A lower bound from overlapping impurity models for a C₁₂H₁₂ dication with one hexagon in the Hubbard model

The neutral parent is C₁₂H₁₂, with the SMILES [CH2]C([CH2])=CC=Cc1ccccc1. Its 12 carbons, numbered in that order, have one π orbital each, and the 12 bonds are 1–2–3, 4–5–…–12, 2–4 and 7–12. The Hamiltonian is H = −t Σ hᵢⱼ + U Σ nᵢ↑nᵢ↓, where hᵢⱼ = Σσ (c†ᵢσ cⱼσ + h.c.) hops along a bond. Here t = 1 and U = 1.5, so energies are in units of t.

We bound E₀, the lowest energy of this finite lattice model with 10 π electrons, by writing H as small impurity models plus free electrons.

Bounds are rounded outwards (lower ones down, upper ones up). Gaps and their percentages come from the printed numbers.

The Hückel levels are ±2.162, ±1.881, ±1.414, ±1, ±0.886 and 0 (twice), so 10 free electrons close a shell below a gap of 0.886. The best determinant found gives −11.401 and a Lanczos vector of spin 0 over 627,264 determinants gives E₀ ≤ −11.803. The difference, 0.402, serves as the correlation energy.

Let P be the spin-summed density matrix of free electrons at a temperature τ. For τ = 0.1, the best of seven tried for single atoms, the chemical potential is −0.46 and the occupations, each rounded from its full value, are over 1.99 (×3), 1.99, 1.97, 0.02 (×2) and under 0.01 (×5). In P, atom i is tied to just one other orbital, its bath fᵢ ∝ Σ Pᵢⱼcⱼ over j ≠ i. Since 1.5n↑n↓ = 0.75(n − 1)² + 0.75(n − 1), we take from H, for each atom, the two-orbital piece 0.75(nᵢ − 1)² − vΣσ(c†ᵢσfᵢσ + h.c.) + a(nᵢ − 1) + b(Σσ f†ᵢσfᵢσ − 1), with fᵢ normalized. What remains has no interaction, and the lowest energies of all the parts add up to a lower bound, although the fᵢ overlap. A piece's lowest energy is taken over all electron numbers. Below, fᵢ is row i of 100P, rounded and without its smallest entries, for the first of the equivalent atoms; v, a and b are tuned; and the slack is the piece's mean in the symmetry-averaged trial state less its bound.

atoms | fᵢ ∝ | v | a | b | energy ≥ | slack
1, 3 | 62c₂ + 41c₃ − 17c₅ + 15c₄ − 15c₆ + 7c₈ − 7c₁₀ + 7c₁₂ + 5c₇ | 0.16 | 0.74 | 0.08 | −0.2052 | 0.025
2 | 62c₁ + 62c₃ + 45c₄ − 12c₆ + 4c₈ + 4c₁₂ − 3c₁₀ | 0.77 | 0.93 | 0.66 | −1.2266 | 0.017
4 | 68c₅ + 45c₂ + 30c₆ + 15c₁ + 15c₃ − 15c₇ − 15c₈ + 15c₁₀ − 15c₁₂ + 4c₉ + 4c₁₁ | 0.31 | 0.54 | 0.21 | −0.3745 | 0.043
5 | 68c₄ + 65c₆ − 17c₁ − 17c₃ − 15c₈ − 15c₁₂ + 11c₁₀ | 0.64 | 0.82 | 0.52 | −0.9778 | 0.018
6 | 65c₅ + 50c₇ + 30c₄ − 15c₁ − 15c₃ + 15c₈ − 15c₁₀ + 15c₁₂ − 12c₂ − 8c₉ − 8c₁₁ | 0.31 | 0.19 | −0.35 | −0.4207 | 0.045
7 | 57c₈ + 57c₁₂ + 50c₆ − 26c₁₀ − 15c₄ + 5c₁ + 5c₃ | 0.57 | 0.65 | 0.49 | −0.8369 | 0.034
8, 12 | 69c₉ + 57c₇ − 31c₁₁ − 15c₄ − 15c₅ + 15c₆ + 8c₁₀ + 7c₁ + 7c₃ − 7c₁₂ + 4c₂ | 0.36 | 0.41 | 0.18 | −0.4490 | 0.037
9, 11 | 69c₈ + 65c₁₀ − 31c₁₂ − 8c₆ + 4c₄ | 0.65 | 0.74 | 0.57 | −0.9918 | 0.027
10 | 65c₉ + 65c₁₁ − 26c₇ + 15c₄ − 15c₆ + 11c₅ + 8c₈ + 8c₁₂ − 7c₁ − 7c₃ − 3c₂ | 0.29 | 0.44 | 0.16 | −0.3330 | 0.053

The 12 pieces add up to at least −7.4615. H's one-body matrix less theirs has eigenvalues e = −2.059, −1.984, −1.142, −0.929, −0.926, −0.925, −0.924, −0.922, −0.917, −0.392, −0.056 and 0.477, and the remainder is Σ e(n − 1) over those orbitals, plus (U/2)(10 − 12) = −1.5. With 10 electrons Σ e(n − 1) is at least −3.381, so E₀ ≥ −1.5 − 3.381 − 7.4615 = −12.3425. The 12 pieces' slacks add up to 0.388, which is 72% of the 0.5395 between this and the upper bound. The pieces take so much hopping that the gap at the Fermi level shrinks from 0.886 to almost nothing in the remainder.

With P unrounded, τ sets how far the baths reach. A piece can also be a bond with its baths (orthogonalized to it and each other), any one-body terms and tuned shares of U. Each bound is found and verified in about 0.2 s for atoms and 0.7 s for bonds, and gaps are shares of the correlation energy.

τ | neighbours' share of Σ Pᵢⱼ², i ≠ j | E₀ ≥ from 12 atoms | gap | E₀ ≥ from 12 bonds | gap
0.1 | 82% | −12.298 | 123% | −11.992 | 47%
0.2 | 86% | −12.313 | 127% | −11.997 | 48%
0.3 | 90% | −12.360 | 139% | −12.016 | 53%
0.5 | 95% | −12.443 | 159% | −12.023 | 55%
0.7 | 97% | −12.533 | 182% | −12.034 | 57%
1 | 99% | −12.637 | 207% | −12.072 | 67%
2 | 99.8% | −12.743 | 234% | −12.131 | 82%

At τ = 0.1, the 14 connected triples with their baths (up to six orbitals, 38 s) give E₀ ≥ −11.847, a gap of 11%. Without baths, the bounds and gaps are −14.689 (718%) for atoms, −13.744 (483%) for bonds, −12.702 (224%) for triples and −12.201 (99%) for connected sets of four. At best, −11.847 ≤ E₀ ≤ −11.803. At other U, the best of those temperatures give:

U | best determinant | E₀ ≤ | τ | E₀ ≥ from atoms | gap | τ | E₀ ≥ from bonds | gap
0.5 | −13.5843 | −13.6286 | 0.1 | −13.6868 | 131% | 0.1 | −13.6493 | 47%
1 | −12.489 | −12.667 | 0.1 | −12.895 | 128% | 0.1 | −12.750 | 47%
2 | −10.318 | −11.034 | 0.2 | −11.856 | 115% | 0.2 | −11.367 | 47%
4 | −7.146 | −8.805 | 1 | −10.685 | 113% | 0.7 | −9.680 | 53%
8 | −5.006 | −6.758 | 2 | −9.716 | 169% | 1 | −8.094 | 76%